A perturbation series with a proved remainder for a linear rotor in an axial field

(a) A linear rotor has H = L² + V with V = gP and P = 3 cos θ + cos²θ, in units of its rotational constant. E₀ is its lowest energy. Enclose E₀ for every g ≥ 0.
(b) As in (a), with P = 3 cos θ + 2 cos²θ.

Bounds are rounded outwards (lower ones down, upper ones up). Percentage gaps come from the rounded numbers as printed.

(a) The ground state has no node, so work among functions of θ alone. Here ∇²ψ = ψ″ + ψ′ cot θ, with weight sin θ. Put c = cos θ ∈ [−1, 1].

For W = w(c) sin θ, E₀ lies between the extremes of the local energy of exp(−∫W), U = V + div W − W², where div W = 2cw − (1 − c²)dw/dc. Expand W = gW₁ + g²W₂, and make U constant order by order. At order k, div Wₖ must be a source's mean minus that source, where ⟨cⁿ⁺²⟩/⟨cⁿ⟩ = (n + 1)/(n + 3) and odd moments vanish.

Order 1. The source is P = c² + 3c, with mean 1/3. So div W₁ = −c² − 3c + 1/3 and W₁ = (−c/3 − 3/2) sin θ.

Order 2. The source is −W₁² = c⁴/9 + c³ + 77c²/36 − c − 9/4, with mean 1/45 + 77/108 − 9/4 = −409/270. So div W₂ = −c⁴/9 − c³ − 77c²/36 + c + 397/540 and W₂ = (−c³/45 − c²/4 − 397c/540 + 1/4) sin θ.

What remains is U = g/3 − 409g²/270 + g³A − g⁴W₂², with A = −2W₁W₂ = 2c⁶/135 + 7c⁵/30 + 397c⁴/324 + 65c³/36 − 806c²/405 − 367c/180 + 3/4. Now
  A + 5/6 = (c − 3/4)²[(c + 1)[(c + 1)[(2/135)(c + 61/8)² + 3529/12960] + 4067/2592] + 7/17280] + (1/2)(c − 1/4)² + (2911/92160 − 1331c/69120) ≥ 0
  5/4 − A = (c + 1/3)²[(1 − c)[(c + 1)[(2/135)(c + 181/24)² + 9599/38880] + 3755/2916] + 839/4374] + (1/4)(c + 8/9)² + 335/19683 ≥ 0
and as |cⁿ sin θ| ≤ √(nⁿ/(n + 1)ⁿ⁺¹), |W₂| ≤ (1/540)(9√3/4 + 30√3 + 397/2 + 135) ≤ √(3/5). So
  g/3 − 409g²/270 − 5g³/6 − 3g⁴/5 ≤ E₀ ≤ g/3 − 409g²/270 + 5g³/4

At three couplings, the last bounds on E₀ and their gap as a share of the second-order term are
g | lower | upper | numerical (uncertified) | size of that term | gap
1/16 | 0.01470 | 0.01523 | 0.01501 | 0.00592 | 9.0%
1/4 | −0.027 | 0.009 | −0.004 | 0.0947 | 38%
1 | −2.62 | 0.07 | −0.64 | 1.51 | 178%

(b) Order 1. The source is P = 2c² + 3c, with mean 2/3. So div W₁ = −2c² − 3c + 2/3 and W₁ = (−2c/3 − 3/2) sin θ.

Order 2. The source is −W₁² = 4c⁴/9 + 2c³ + 65c²/36 − 2c − 9/4, with mean 4/45 + 65/108 − 9/4 = −421/270. So div W₂ = −4c⁴/9 − 2c³ − 65c²/36 + 2c + 373/540 and W₂ = (−4c³/45 − c²/2 − 373c/540 + 1/2) sin θ.

What remains is U = 2g/3 − 421g²/270 + g³A − g⁴W₂², with A = −2W₁W₂ = 16c⁶/135 + 14c⁵/15 + 373c⁴/162 + 17c³/36 − 1588c²/405 − 253c/180 + 3/2. Now
  A + 16/25 = (c − 4/5)²[(c + 1)[(c + 1)[(16/135)(c + 299/80)² + 77341/162000] + 210397/202500] + 45569/405000] + (1/8)(c − 2/5)² + (22679/1265625 − 63427c/5062500) ≥ 0
  7/4 − A = (c + 1/6)²[(1 − c)[(c + 1)[(16/135)(c + 181/48)² + 8447/19440] + 9829/14580] + 19411/17496] + (1147c/11664 + 89171/629856) ≥ 0
and as |cⁿ sin θ| ≤ √(nⁿ/(n + 1)ⁿ⁺¹), |W₂| ≤ (1/540)(9√3 + 60√3 + 373/2 + 270) ≤ √(6/5). So
  2g/3 − 421g²/270 − 16g³/25 − 6g⁴/5 ≤ E₀ ≤ 2g/3 − 421g²/270 + 7g³/4

At three couplings, the last bounds on E₀ and their gap as a share of the second-order term are
g | lower | upper | numerical (uncertified) | size of that term | gap
1/32 | 0.019289 | 0.019365 | 0.019332 | 0.00152 | 5.0%
1/8 | 0.0574 | 0.0624 | 0.0604 | 0.0244 | 20%
1/2 | −0.22 | 0.17 | 0.04 | 0.390 | 100%